Classical Heisenberg spins on the fcc lattice, with J₁, J₂, J₄ and J₆

The infinite fcc lattice consists of the integer points (x, y, z) with x + y + z even, with metric R² = x² + y² + z². Each site has a classical unit vector S in three dimensions, and H = Σ J Sᵢ·Sⱼ, counting each pair once, with couplings labelled by symmetry class.

class | R² | example | pairs per site
1 | 2 | (0,0,0) to (1,1,0) | 6
2 | 4 | (0,0,0) to (2,0,0) | 3
4 | 8 | (0,0,0) to (2,2,0) | 6
6 | 12 | (0,0,0) to (2,2,2) | 4

Bound the ground-state energy per site, E₀, for (J₁, J₂, J₄, J₆) = (5, 2, −1, 1), (3, −1, 1, −2), (3, 1, 1, 1) and (12, 6, 3, −2).

Decimal bounds are rounded outwards (lower ones down, upper ones up). Gaps come from the printed bounds.

The Luttinger–Tisza method relaxes |S| = 1 on every site to ⟨|S|²⟩ = 1 on average. The energy is then a quadratic form in Fourier modes, so E₀ ≥ min λ(k), where λ is Λ = ½ Σ J e^(ik·r), summed over the separations r. Here k·r = ux + vy + wz.
Λ = 2J₁(cos u cos v + cos u cos w + cos v cos w) + J₂(cos 2u + cos 2v + cos 2w) + 2J₄(cos 2u cos 2v + cos 2u cos 2w + cos 2v cos 2w) + 4J₆ cos 2u cos 2v cos 2w

Symmetric points of the zone give:
k₁ = (0°, 0°, 0°): 6J₁ + 3J₂ + 6J₄ + 4J₆
k₂ = (180°, 0°, 0°): 3J₂ + 6J₄ + 4J₆ − 2J₁
k₃ = (180°, 90°, 0°): J₂ − 2J₁ − 2J₄ − 4J₆
k₄ = (90°, 90°, 90°): 6J₄ − 3J₂ − 4J₆

For (5, 2, −1, 1), in terms of each class's mean C = ⟨Sᵢ·Sⱼ⟩, the energy per site is E = 30C₁ + 6C₂ − 6C₄ + 4C₆ ≥ −46. A squared sum of the spins a, b, c, … of a cluster is never negative, and averaging it over the cluster's symmetry images constrains these means. Brackets give the classes of its pairs. Elaborate squares can do better than simple ones, but are listed only where they match the best bound from λ.
On the right triangle a (0,0,0), b (2,2,0), c (0,0,2) [ac in class 2; ab in 4; bc in 6], ⟨|2b + c − a|²⟩ = 6 − 2C₂ − 4C₄ + 4C₆, so L₁ = 3 − C₂ − 2C₄ + 2C₆ ≥ 0.
On the regular octahedron a (1,0,−1), b (1,−1,0), c (0,0,0), d (2,0,0), e (1,1,0), f (1,0,1) [ab, ac, ad, ae, bc, bd, bf, ce, cf, de, df, ef in 1; af, be, cd in 2], ⟨|a + b + c + d + e + f|²⟩ = 6 + 24C₁ + 6C₂, so L₂ = 1 + 4C₁ + C₂ ≥ 0. So E + 16 = (3/2)L₁ + (15/2)L₂ + 3(1 − C₄) + (1 + C₆) ≥ 0.
In floating point, λ = 34, −6, −10, −16 at the symmetric points. The least found is −16, at k₄.
Collinear spins at azimuth k·r on the site at r, with k = (90°, 90°, 90°), all at polar angle 90° (as whenever none is given), have C = (0, −1, 1, −1) and E = −16. So E₀ = −16. Relative to the size of the upper bound, the gaps were 188% (bonds) and 0 (squares). The lower bound used only ⟨|S|²⟩ = 1, so it holds for every mode. The uniform mode has eigenvalue 34, so at magnetization M, E ≥ −16 + 50M², and a field h ≥ 100, which adds −hM, saturates the spins.

For (3, −1, 1, −2), E = 18C₁ − 3C₂ + 6C₄ − 8C₆ ≥ −35.
On the regular tetrahedron a (0,0,0), b (1,1,0), c (1,0,1), d (0,1,1) [all pairs in class 1], ⟨|a + b + c + d|²⟩ = 4 + 12C₁, so L₃ = 1 + 3C₁ ≥ 0.
On the octahedron a (0,0,0), b (0,2,0), c (2,2,0), d (0,0,2), e (2,0,2), f (2,2,2) [ab, ad, bc, cf, de, ef in 2; ac, ae, bd, bf, ce, df in 4; af, be, cd in 6], ⟨|b + d + f − a − c − e|²⟩ = 6 − 12C₂ + 12C₄ − 6C₆, so L₄ = 1 − 2C₂ + 2C₄ − C₆ ≥ 0. So E + 13 = 3L₂ + 2L₃ + 3L₄ + 5(1 − C₆) ≥ 0.
Here λ = 13, −11, −1, 17 at the symmetric points. The least found is −11, at k₂. A grid of N steps along each reciprocal period misses at most B(2π/N)²/8, where B sums bounds on Λ's second derivatives in those phases. With B = 144, the grids N = 8, 64, 8192 (refined only where needed, in interval arithmetic) each have the least λ = −11, and so prove E₀ ≥ −22.2, −11.18, −11.0001.
Collinear spins with k = (180°, 0°, 0°) have C = (−1/3, 1, 1, 1) and E = −11. So −11.0001 ≤ E₀ ≤ −11. The gaps were 218% (bonds), 18% (squares) and 0.00091% (Luttinger–Tisza, all from the grid and rounding).

For (3, 1, 1, 1), E = 18C₁ + 3C₂ + 6C₄ + 4C₆ ≥ −31.
On the regular tetrahedron a (0,0,0), b (2,2,0), c (2,0,2), d (0,2,2) [all pairs in class 4], ⟨|a + b + c + d|²⟩ = 4 + 12C₄, so L₅ = 1 + 3C₄ ≥ 0. So E + 11 = 3L₂ + 2L₃ + 2L₅ + 4(1 + C₆) ≥ 0.
Here λ = 31, 7, −11, −1 at the symmetric points. The least found is −11, at k₃.
Coplanar spins with k = (180°, 90°, 0°) have C = (−1/3, 1/3, −1/3, −1) and E = −11. So E₀ = −11. The gaps were 182% (bonds) and 0 (squares).

For (12, 6, 3, −2), E = 72C₁ + 18C₂ + 18C₄ − 8C₆ ≥ −116.
On the centred square a (0,0,0), b (2,0,0), c (1,1,0), d (0,2,0), e (2,2,0) [ac, bc, cd, ce in 1; ab, ad, be, de in 2; ae, bd in 4], L₆ = ⟨|a + b + c + d + e|²⟩ = 5 + 8C₁ + 8C₂ + 4C₄ ≥ 0. So E + 157/5 = (72/5)L₂ + (27/5)L₄ + (9/5)L₆ + (13/5)(1 − C₆) ≥ 0.
Here λ = 100, 4, −16, 8 at the symmetric points. A numerical search suggests the line k = (q, q, 0). Along it, with t = cos q, λ = −8t⁴ + 80t² + 48t − 20, which is least at t = −0.3057. The least found is −27.2673, at k = (107.8°, 107.8°, 0°). With B = 342, the grids N = 8, 64, 8192 have the least λ = −23.5269, −27.2493, −27.26727, and so prove E₀ ≥ −49.9, −27.67, −27.2673, in 0.3 s.
Coplanar spins with k = (180°, 72.2°, 72.2°) have C = (−0.172647, −0.208734, −0.321690, 0.661133) and E ≤ −27.2672. So −27.2673 ≤ E₀ ≤ −27.2672. The gaps were 325% (bonds), 15% (squares) and 0.00037% (Luttinger–Tisza, all from the grid and rounding).